Closed walks for free fermions on a 3 × 3 grid

Each site has one fermion mode, and the number of particles is free. Enclose the lowest eigenvalue E₀ of
  (a) H = (−3c₁†c₂ − 3c₁†c₄ − 3c₂†c₃ − 2c₂†c₅ − 3c₃†c₆ − 2c₄†c₅ − 3c₄†c₇ − 2c₅†c₆ − 2c₅†c₈ − 3c₆†c₉ − 3c₇†c₈ − 3c₈†c₉ + h.c.) − c₁†c₁ + c₂†c₂ − c₃†c₃ + c₄†c₄ + c₅†c₅ + c₆†c₆ − c₇†c₇ + c₈†c₈ − c₉†c₉
  (b) H = (−c₁†c₂ − c₁†c₄ − c₂†c₃ − c₂†c₅ − c₃†c₆ − c₄†c₅ − c₄†c₇ − c₅†c₆ − c₅†c₈ − c₆†c₉ − c₇†c₈ − c₈†c₉ + h.c.) + 2c₁†c₁ + 2c₂†c₂ + 2c₃†c₃ + 2c₄†c₄ + c₅†c₅ + 2c₆†c₆ + 2c₇†c₇ + 2c₈†c₈ + 2c₉†c₉
  (c) H = (−2c₁†c₂ − 2c₁†c₄ − 2c₂†c₃ − c₂†c₅ − 2c₃†c₆ − c₄†c₅ − 2c₄†c₇ − c₅†c₆ − c₅†c₈ − 2c₆†c₉ − 2c₇†c₈ − 2c₈†c₉ + h.c.)

Bounds, including intermediate ones, are rounded outwards (lower ones down, upper ones up). Percentages come from the rounded numbers as printed.

(a) Let T be the one-particle matrix. Filling its negative levels gives E₀ = (tr T − S)/2, with S = tr |T|. S is bounded through the traces of powers of T, which are sums over closed walks. Here tr T = 1. Applied to each site's unit vector, T, T² and T³ give
  site 1 (and 3, 7, 9, in another order): (−1, −3, 0, −3, 0, 0, 0, 0, 0), (19, 0, 9, 0, 12, 0, 9, 0, 0), (−19, −108, −9, −108, 12, −51, −9, −51, 0)
  site 2 (and 4, 6, 8): (−3, 1, −3, 0, −2, 0, 0, 0, 0), (0, 23, 0, 13, −4, 13, 0, 4, 0), (−108, 31, −108, 21, −110, 21, −51, 12, −51)
  site 5: (0, −2, 0, −2, 1, −2, 0, −2, 0), (12, −4, 12, −4, 17, −4, 12, −4, 12), (12, −110, 12, −110, 49, −110, 12, −110, 12)
Their squared norms add up to tr T² = 4·19 + 4·23 + 17 = 185, tr T⁴ = 4·667 + 4·899 + 929 = 7193 and tr T⁶ = 4·29197 + 4·42617 + 51377 = 338633. By Hölder's inequality, √((tr T²)³/tr T⁴) ≤ S ≤ √(n tr T²) for n sites. That is √(185³/7193) ≤ S ≤ √(9·185), or 29.6689 ≤ S ≤ 40.8045.

By the rows' sums of absolute values, every level has a size x between 0 and 9. Sum over the levels a polynomial that is nonnegative there, and whose only odd power is x:
  (x − 4)²(9 − x)(x + 17) = −x⁴ + 201x² − 1352x + 2448, so S ≤ (−7193 + 201·185 + 2448·9)/1352 = 6503/169 ≤ 38.4793
  (x² − 10x + 20)²(x² + 20x + 120) = x⁶ − 140x⁴ + 9200x² − 40000x + 48000, so S ≤ (338633 − 140·7193 + 9200·185 + 48000·9)/40000 ≤ 36.6404
Finally, E₀ = (1 − S)/2.

Hence −17.8202 ≤ E₀ ≤ −14.3344, a gap of 23% of the upper bound's depth below the spectrum's mean (at 1/2). Numerically (uncertified) E₀ ≈ −16.7178, so the upper bound has 68% of the slack.

(b) Here tr T = 17. Applied to each site's unit vector, T, T² and T³ give
  site 1 (and 3, 7, 9): (2, −1, 0, −1, 0, 0, 0, 0, 0), (6, −4, 1, −4, 2, 0, 1, 0, 0), (20, −17, 6, −17, 10, −3, 6, −3, 0)
  site 2 (and 4, 6, 8): (−1, 2, −1, 0, −1, 0, 0, 0, 0), (−4, 7, −4, 2, −3, 2, 0, 1, 0), (−17, 25, −17, 11, −15, 11, −3, 5, −3)
  site 5: (0, −1, 0, −1, 1, −1, 0, −1, 0), (2, −3, 2, −3, 5, −3, 2, −3, 2), (10, −15, 10, −15, 17, −15, 10, −15, 10)
So tr T² = 4·6 + 4·7 + 5 = 57, tr T⁴ = 4·74 + 4·99 + 77 = 769 and tr T⁶ = 4·1168 + 4·1713 + 1589 = 13113. By Hölder's inequality, √(57³/769) ≤ S ≤ √(9·57), or 15.5184 ≤ S ≤ 22.6496.

Now x ≤ 5:
  (x − 2)²(5 − x)(x + 9) = −x⁴ + 57x² − 196x + 180, so S ≤ (−769 + 57·57 + 180·9)/196 = 1025/49 ≤ 20.9184
  (x² − 6x + 7)²(x² + 12x + 43) = x⁶ − 51x⁴ + 1191x² − 3024x + 2107, so S ≤ (13113 − 51·769 + 1191·57 + 2107·9)/3024 = 2531/126 ≤ 20.0874
  x(x − 3)²(5 − x)(11x² + 121x + 384) = −11x⁶ + 518x⁴ − 9531x² + 17280x, so S ≥ (11·13113 − 518·769 + 9531·57)/17280 ≥ 16.7342
Finally, E₀ = (17 − S)/2.

Hence −1.5437 ≤ E₀ ≤ 0.1329, a gap of 20% of the upper bound's depth below the spectrum's mean (at 17/2). Numerically E₀ ≈ −1.1413, so the upper bound has 76% of the slack.

(c) Here tr T = 0. Applied to each site's unit vector, T, T² and T³ give
  site 1 (and 3, 7, 9): (0, −2, 0, −2, 0, 0, 0, 0, 0), (8, 0, 4, 0, 4, 0, 4, 0, 0), (0, −28, 0, −28, 0, −12, 0, −12, 0)
  site 2 (and 4, 6, 8): (−2, 0, −2, 0, −1, 0, 0, 0, 0), (0, 9, 0, 5, 0, 5, 0, 1, 0), (−28, 0, −28, 0, −20, 0, −12, 0, −12)
  site 5: (0, −1, 0, −1, 0, −1, 0, −1, 0), (4, 0, 4, 0, 4, 0, 4, 0, 4), (0, −20, 0, −20, 0, −20, 0, −20, 0)
So tr T² = 4·8 + 4·9 + 4 = 72, tr T⁴ = 4·112 + 4·132 + 80 = 1056 and tr T⁶ = 4·1856 + 4·2256 + 1600 = 18048. By Hölder's inequality, √(72³/1056) ≤ S ≤ √(9·72), or 18.8003 ≤ S ≤ 25.4559.

Now x ≤ 5:
  (x − 2)²(5 − x)(x + 9) = −x⁴ + 57x² − 196x + 180, so S ≤ (−1056 + 57·72 + 180·9)/196 = 1167/49 ≤ 23.8164
  (x² − 6x + 7)²(x² + 12x + 43) = x⁶ − 51x⁴ + 1191x² − 3024x + 2107, so S ≤ (18048 − 51·1056 + 1191·72 + 2107·9)/3024 ≤ 22.7868
Finally, E₀ = −S/2.

Hence −11.3934 ≤ E₀ ≤ −9.4001, a gap of 21% of the upper bound's depth below the spectrum's mean (at 0). Numerically E₀ ≈ −10.1290, so the lower bound has 63% of the slack.